The π population of C3 in cyclopropenethione from density matrices under an energy cap

Cyclopropenethione, C₃H₂S, is the planar ring C(S)–CH–CH, numbered 1 to 3 in that order, with S4 on C1. The ring atoms lie on a circle in the yz plane, with z pointing from its centre to C1 and numbers increasing from +z towards +y, and outside bonds are radial. Its bonds, and their symmetric copies, are C1–C2 = 1.43, C2–C3 = 1.34, C1–S4 = 1.62 and C–H = 1.09 Å. Ĥ is the Coulomb Hamiltonian of 4 π electrons (32 more are frozen) in 4 orbitals: π₁² π₂² of Hartree–Fock (RHF) in cc-pVDZ, and the 2 virtual π combinations closest to the STO-3G space. Its rounded integrals define a finite-basis problem, not the continuum one. Energies are in mEh, with totals counted from E(RHF) = −512.207 Eh. The Fock levels are π₁ −538, π₂ −335 (71% on S4), π₃ 221 (50% each on C2 and C3) and π₄ 227 (61% on C1). Percentages are uncertified weights of orbitals on atoms and, below, of vectors in excitations i → a of the RHF determinant (only the largest are listed).

ψ is the lowest of 12 ¹A₁ states (in C₂v), and A is the π population of C3, the number of electrons in its atomic orbital, averaged over its C₂v images. Operators are projected on these states. Atomic orbitals are the valence STO-3G functions, projected on the active orbitals and Löwdin-orthogonalized. Enclose ⟨A⟩ in ψ by semidefinite programs over the 53 elements of the one- and two-electron density matrices, given the electron number N, the spin S and an upper bound U on the energy. Bounds are rounded outwards. Widths are taken from the printed bounds; other table entries, intermediate steps and diagnostics use unrounded values.

The one-electron matrix of A has the rounded eigenvalues 0 (×2), 0.5 (×2). Filling the unrounded ones from either end with 2 pairs gives A₋ = 0 ≤ A ≤ A₊ = 2. Shell by shell, RHF gives 2×0.3046 (π₁) + 2×0.1104 (π₂) ≈ 0.830. Every state has ⟨O†O⟩ ≥ 0 for O ~ aa (D), a†a† (Q) and a†a (G), and ⟨O†O + OO†⟩ ≥ 0 for aaa (T1) and a†aa (T2). For O ~ a†a that keep its spin and spatial symmetry, the eigenstate ψ also obeys 3 Brillouin equations ⟨[Ĥ, O]⟩ = 0 (B) and, being the lowest, stability, ⟨[O†, [Ĥ, O]]⟩ ≥ 0 (St). So ⟨A⟩ lies between the extremes of A over all density matrices that pass these tests and have ⟨Ĥ⟩ ≤ U; no gap is needed. With U = −30.83, from full CI, verified dual solutions give these intervals, whose widths are in units of 0.0214, the distance from RHF's 0.8300 to the uncertified true 0.8514:
conditions | largest block | seconds | energy ≥ | ⟨A⟩ | width
D and occupations ≤ 2 | 7 | 0.058 | −463 | [0.24, 1.27] | 48
DQ | 7 | 0.053 | −38.7 | [0.78, 0.92] | 6.5
DQG | 10 | 0.083 | −32.2 | [0.823, 0.878] | 2.6
DQG + B | 10 | 0.086 | −32.2 | [0.841, 0.862] | 0.98
DQG + T1 + T2 | 36 | 0.34 | −30.837 | [0.8496, 0.8532] | 0.17
DQG + T1 + T2 + B | 36 | 0.33 | −30.837 | [0.8506, 0.8521] | 0.070

B removes 62% of the DQG width. It cannot raise the energy bound, since the relaxed set is closed under orbital rotations. T1 and T2 take the distance from that bound to U from 1.37 to 0.007, for which a square-root law predicts a width of 0.055×√(0.007/1.37) ≈ 0.0039; it is 0.0036. Keeping occupations between 0 and 2, DQG + B gives [0.824, 0.865] without D, [0.828, 0.865] without Q and [0.827, 0.874] without G.

On states of this N and S, with the squares O†O sorted by O's spin, the DQG certificates read, with rounded multipliers, A − 0.823 ⪰ 0.0105(U − Ĥ) + squares, whose mean in ψ includes 59% from triplet G, 13% from singlet Q and 13% from singlet D; and 0.878 − A ⪰ 0.00936(U − Ĥ) + squares, whose mean in ψ includes 45% from triplet G, 22% from singlet G and 19% from singlet D. DQG's extreme one-electron density matrices (uncertified) differ most in:
element | of A | at the minimum | in ψ | at the maximum
π₁–π₄ | 0.161 | −0.047 | 0.008 | 0.058
π₂–π₄ | 0.097 | 0.018 | 0.070 | 0.118
π₂ | 0.11 | 1.962 | 1.963 | 1.945
π₄ | 0.085 | 0.033 | 0.032 | 0.046
The minimum has |⟨[Ĥ, O]⟩| = 60 for the rotation of π₁ into π₄, and a violated doublet T2 condition, led by a†(π₃) a(π₃) a(π₁). The maximum has |⟨[Ĥ, O]⟩| = 58 for the rotation of π₁ into π₄, and a violated doublet T2 condition, led by a†(π₃) a(π₃) a(π₁).

Looser caps give these intervals, beside the extremes over genuine states under the same cap:
cap U | all ¹A₁ states (uncertified) | DQG | DQG + B | DQG + B + St
none | – | [A₋, A₊] | [0.09, 1.84] | [0.48, 1.51]
0 (RHF) | [0.71, 0.96] | [0.70, 0.97] | [0.78, 0.91] | [0.78, 0.91]
−30.0 (CISD) | [0.829, 0.872] | [0.816, 0.885] | [0.838, 0.865] | [0.838, 0.865]
−30.83 (full CI) | [0.8496, 0.8532] | [0.823, 0.878] | [0.841, 0.862] | [0.841, 0.862]

Under the RHF and CISD caps, DQG + B gives a narrower interval than perfect knowledge of which density matrices belong to states would. With no cap, B and St leave 52% of DQG's interval, and B alone 88%. The RHF value, 0.83001, is first excluded by DQG + B, and DQG + T1 + T2 + B proves that correlation in this space raises ⟨A⟩ by 0.0205 to 0.0221.